A lower bound worked in full for triplet CNP with P–N at 2.4 Å, (4e, 4o)

The model geometry, chosen for the triplet, is linear, with these bond lengths in Å: C–N 1.19; P–N 1.67. From there P–N is set to 2.4 Å, the pieces moving rigidly. H is the Coulomb Hamiltonian of 4 electrons in the 4 natural orbitals of a ³A₂ CASSCF/cc-pVDZ solution, with 12 inner orbitals (8 a₁, 2 b₁, 2 b₂) kept full.

Orbitals (C2v labels; main atomic weights):
1 (a₁): σ(P–N); N 2p 47%, P 3p 27%
2 (b₁), 3 (b₂): P 3pπ
4 (a₁): σ*(P–N); P 3p 65%, N 2p 17%

With E_pq = Σ_σ a†_pσ a_qσ, and leaving out the constant energy of the nuclei and inner orbitals, H = Σ h_pq E_pq + ½ Σ (pq|rs)(E_pq E_rs − δ_qr E_ps). The integrals below, rounded to whole millihartrees (mEh), define this finite model, whose lower bounds say nothing about the continuum. Those not related to them by permutation symmetry are zero.
h₁₁ = −1635, h₂₂ = −1349, h₃₃ = −1349, h₄₄ = −1292, h₁₄ = −42
(11|11) = 542, (22|22) = 434, (33|33) = 434, (44|44) = 467, (11|22) = 271, (11|33) = 271, (11|44) = 470, (22|33) = 385, (22|44) = 331, (33|44) = 331
(12|12) = 7, (13|13) = 7, (14|14) = 153, (23|23) = 24, (24|24) = 16, (34|34) = 16
(11|14) = 145, (12|24) = −9, (13|34) = −9, (14|22) = −64, (14|33) = −64, (14|44) = 71

Enclose its lowest triplet energy E by a trial state and a certificate short enough to check.

Energy bounds are rounded outwards (lower ones down, upper ones up), and floors on eigenvalues and the certificate's constant are rounded down. Gaps come from the printed energies.

The determinant Φ with occupations |2110⟩ and parallel open spins has E₀ = 2h₁₁ + h₂₂ + h₃₃ + (11|11) + 2(11|22) + 2(11|33) + (22|33) − (12|12) − (13|13) − (23|23) = −3995. These orthogonal functions have its spin:
E₄₁²Φ/2, with coupling to Φ (14|14) = 153, lies −2h₁₁ + 2h₄₄ − (11|11) + (44|44) − 2(11|22) − 2(11|33) + 2(22|44) + 2(33|44) + (12|12) + (13|13) − (24|24) − (34|34) = 833 above it
E₂₁E₄₂Φ, with squared norm 2 and coupling to Φ −h₁₄ − (11|14) + 2(12|24) + (13|34) − (14|22) − (14|33) = −2
E₄₃E₃₁Φ, with squared norm 2 and coupling to Φ h₁₄ + (11|14) + (13|34) + (14|22) + (14|33) = −34
On Φ and these, H − E₀ has the lower triangle [0; 153, 833; −2, 108, 640; −34, −72, −154, 676]. The coefficients 1, −0.18, 0.04, 0.04 give E ≤ −3995 − 29.8764/1.0388 ≤ −4023.76. Full CI, which is numerically exact, gives E ≤ −4023.768, so the correlation energy E₀ − E is 28.768 mEh.

On 4 electrons, H is a sum over pairs of K = (h + h′)/3 + v, where h and h′ act on the pair's two electrons and v is their repulsion. A triplet has on average 2 singlet and 4 triplet pairs. Each costs at least K's lowest eigenvalue for its spin (the D condition). The normalized pair 11 has 2×(−1635)/3 + 542 = −548.0, and 12 has (−1635 − 1349)/3 + 271 ± 7. Here are K's blocks, as rounded lower triangles, each with a floor on its eigenvalues that was proved by exact elimination.
Singlet 11, 14, 22, 33, 44: [−548.0; 185.3, −352.7; 7.0, −12.7, −465.3; 7.0, −12.7, 24.0, −465.3; 153.0, 80.6, 16.0, 16.0, −394.3] ≥ −692.2
Singlet 12, 24: [−716.7; −87.0, −533.3] ≥ −751.5
Singlet 13, 34: [−716.7; −87.0, −533.3] ≥ −751.5
Singlet 23: at least −490.4
Triplet 12, 24: [−730.7; 69.0, −565.3] ≥ −755.8
Triplet 13, 34: [−730.7; 69.0, −565.3] ≥ −755.8
Triplet 14: at least −658.7
Triplet 23: at least −538.4
So E ≥ −2×751.5 − 4×755.8 = −4526.2, a gap of 1746% of the correlation energy.

Holes give the Q condition. The full shell has the Fock elements F₁₁ = −1635 + 542 + 2×271 − 7 + 2×271 − 7 + 2×470 − 153 = 764, F₂₂ = −1349 + 434 + 2×271 − 7 + 2×385 − 24 + 2×331 − 16 = 1012, F₃₃ = −1349 + 434 + 2×271 − 7 + 2×385 − 24 + 2×331 − 16 = 1012, F₄₄ = −1292 + 467 + 2×470 − 153 + 2×331 − 16 + 2×331 − 16 = 1254 and F₁₄ = −64, and the energy tr(h + F) = −1583. Its 4 holes have −F for h and the same repulsion, and form 2 singlet and 4 triplet pairs.
Singlet 11, 14, 22, 33, 44: [32.7; 235.2, −49.7; 7.0, −12.7, −240.7; 7.0, −12.7, 24.0, −240.7; 153.0, 130.6, 16.0, 16.0, −369.0] ≥ −432.8
Singlet 12, 24: [−314.0; −51.7, −408.3] ≥ −431.2
Singlet 13, 34: [−314.0; −51.7, −408.3] ≥ −431.2
Singlet 23: at least −265.7
Triplet 12, 24: [−328.0; 33.7, −440.3] ≥ −449.7
Triplet 13, 34: [−328.0; 33.7, −440.3] ≥ −449.7
Triplet 14: at least −355.7
Triplet 23: at least −313.7
So E ≥ −1583 − 2×432.8 − 4×449.7 = −4247.4, a gap of 777%.

Subtracting squares first does better. Let γ_pq = ⟨E_pq⟩ and Γ_pq,rs = Σ_στ ⟨a†_pσ a†_qτ a_sτ a_rσ⟩ = Γ_qp,sr = Γ_rs,pq in a real state, so that ⟨H⟩ = Σ h_pq γ_pq + ½ Σ (pr|qs) Γ_pq,rs. ‖B‖² is ⟨B†B⟩ summed over any spin components, P†_pq = a†_p↑a†_q↓ + a†_q↑a†_p↓ (one term if p = q), and σ_pq = a†_p σ a_q with Pauli's matrices.
s₁ = ‖P†₁₁ + 0.85P†₁₄ + 0.18P†₄₄‖² = 2.4774 − 1.7225γ₁₁ − 0.7549γ₄₄ − 2.006γ₁₄ + 0.5Γ₁₁,₁₁ + 0.7225Γ₁₄,₁₄ + 0.7225Γ₁₄,₄₁ + 0.0162Γ₄₄,₄₄ + 1.7Γ₁₁,₁₄ + 0.18Γ₁₁,₄₄ + 0.306Γ₁₄,₄₄
s₂ = ‖E₁₁ − E₂₂ − E₃₃ + 0.97E₄₄‖² = γ₁₁ + γ₂₂ + γ₃₃ + 0.9409γ₄₄ + Γ₁₁,₁₁ − 2Γ₁₂,₁₂ − 2Γ₁₃,₁₃ + 1.94Γ₁₄,₁₄ + Γ₂₂,₂₂ + 2Γ₂₃,₂₃ − 1.94Γ₂₄,₂₄ + Γ₃₃,₃₃ − 1.94Γ₃₄,₃₄ + 0.9409Γ₄₄,₄₄
s₃ = ‖σ₁₄ − 0.18σ₄₁ + 0.05σ₂₂ + 0.05σ₃₃‖² = 0.0972γ₁₁ + 0.0075γ₂₂ + 0.0075γ₃₃ + 3γ₄₄ − 2.0648Γ₁₄,₁₄ − 1.0324Γ₁₄,₄₁ − 0.0075Γ₂₂,₂₂ − 0.005Γ₂₃,₂₃ − 0.01Γ₂₃,₃₂ − 0.0075Γ₃₃,₃₃ + 1.08Γ₁₁,₄₄ − 0.164Γ₁₂,₂₄ − 0.082Γ₁₂,₄₂ − 0.164Γ₁₃,₃₄ − 0.082Γ₁₃,₄₃
s₄ = ‖σ₄₄‖² = 3γ₄₄ − 3Γ₄₄,₄₄

In ⟨H⟩ − 218.1s₁ − 17.3s₂ − 84.5s₃ − 9.2s₄, these coefficients change:
constant: −2.4774×218.1 ≥ −540.33
γ₁₁: −1635 + 1.7225×218.1 − 17.3 − 0.0972×84.5 ≈ −1284.84
γ₂₂: −1349 − 17.3 − 0.0075×84.5 ≈ −1366.93
γ₃₃: −1349 − 17.3 − 0.0075×84.5 ≈ −1366.93
γ₄₄: −1292 + 0.7549×218.1 − 0.9409×17.3 − 3×84.5 − 3×9.2 ≈ −1424.73
γ₁₄: −84 + 2.006×218.1 ≈ 353.51
Γ₁₁,₁₁: 271 − 0.5×218.1 − 17.3 = 144.65
Γ₁₂,₁₂: 271 + 2×17.3 = 305.6
Γ₁₃,₁₃: 271 + 2×17.3 = 305.6
Γ₁₄,₁₄: 470 − 0.7225×218.1 − 1.94×17.3 + 2.0648×84.5 ≈ 453.34
Γ₁₄,₄₁: 153 − 0.7225×218.1 + 1.0324×84.5 ≈ 82.66
Γ₂₂,₂₂: 217 − 17.3 + 0.0075×84.5 ≈ 200.33
Γ₂₃,₂₃: 385 − 2×17.3 + 0.005×84.5 ≈ 350.82
Γ₂₃,₃₂: 24 + 0.01×84.5 ≈ 24.85
Γ₂₄,₂₄: 331 + 1.94×17.3 ≈ 364.56
Γ₃₃,₃₃: 217 − 17.3 + 0.0075×84.5 ≈ 200.33
Γ₃₄,₃₄: 331 + 1.94×17.3 ≈ 364.56
Γ₄₄,₄₄: 233.5 − 0.0162×218.1 − 0.9409×17.3 + 3×9.2 ≈ 241.29
Γ₁₁,₁₄: 290 − 1.7×218.1 = −80.77
Γ₁₁,₄₄: 153 − 0.18×218.1 − 1.08×84.5 ≈ 22.48
Γ₁₂,₂₄: −18 + 0.164×84.5 ≈ −4.14
Γ₁₂,₄₂: −128 + 0.082×84.5 ≈ −121.07
Γ₁₃,₃₄: −18 + 0.164×84.5 ≈ −4.14
Γ₁₃,₄₃: −128 + 0.082×84.5 ≈ −121.07
Γ₁₄,₄₄: 142 − 0.306×218.1 ≈ 75.26
Sharing each, unrounded, among its equal moments gives new integrals, and a new K.
Singlet 11, 14, 22, 33, 44: [−567.26; 26.21, −367.19; 7.00, −12.73, −510.62; 7.00, −12.73, 24.00, −510.62; 22.48, 136.54, 16.00, 16.00, −467.24] ≥ −572.39
Singlet 12, 24: [−571.32; −3.69, −549.99] ≥ −571.95
Singlet 13, 34: [−571.32; −3.69, −549.99] ≥ −571.95
Singlet 23: at least −535.63
Triplet 12, 24: [−585.32; −0.45, −581.99] ≥ −585.39
Triplet 13, 34: [−585.32; −0.45, −581.99] ≥ −585.39
Triplet 14: at least −532.52
Triplet 23: at least −585.32
So E ≥ −540.33 − 2×572.39 − 4×585.39 = −4026.67, a gap of 10%, and with the short trial state −4026.67 ≤ E ≤ −4023.76.

What each square buys, with the weights optimized afresh each time:
square | E ≥ with those up to it | E ≥ with all but it
s₁ | −4142.9 | −4383
s₂ | −4106.4 | −4133.6
s₃ | −4057.9 | −4069.7
s₄ | −4026.7 | −4057.9

A semidefinite program over all squares of aa, a†a† and a†a (DQG) certifies −4024.454 (a gap of 2.4%, in 0.04 s). Adding T1 and T2′, the sums of two squares of cubic operators whose three-electron terms cancel, gives −4023.769 (exact but for rounding).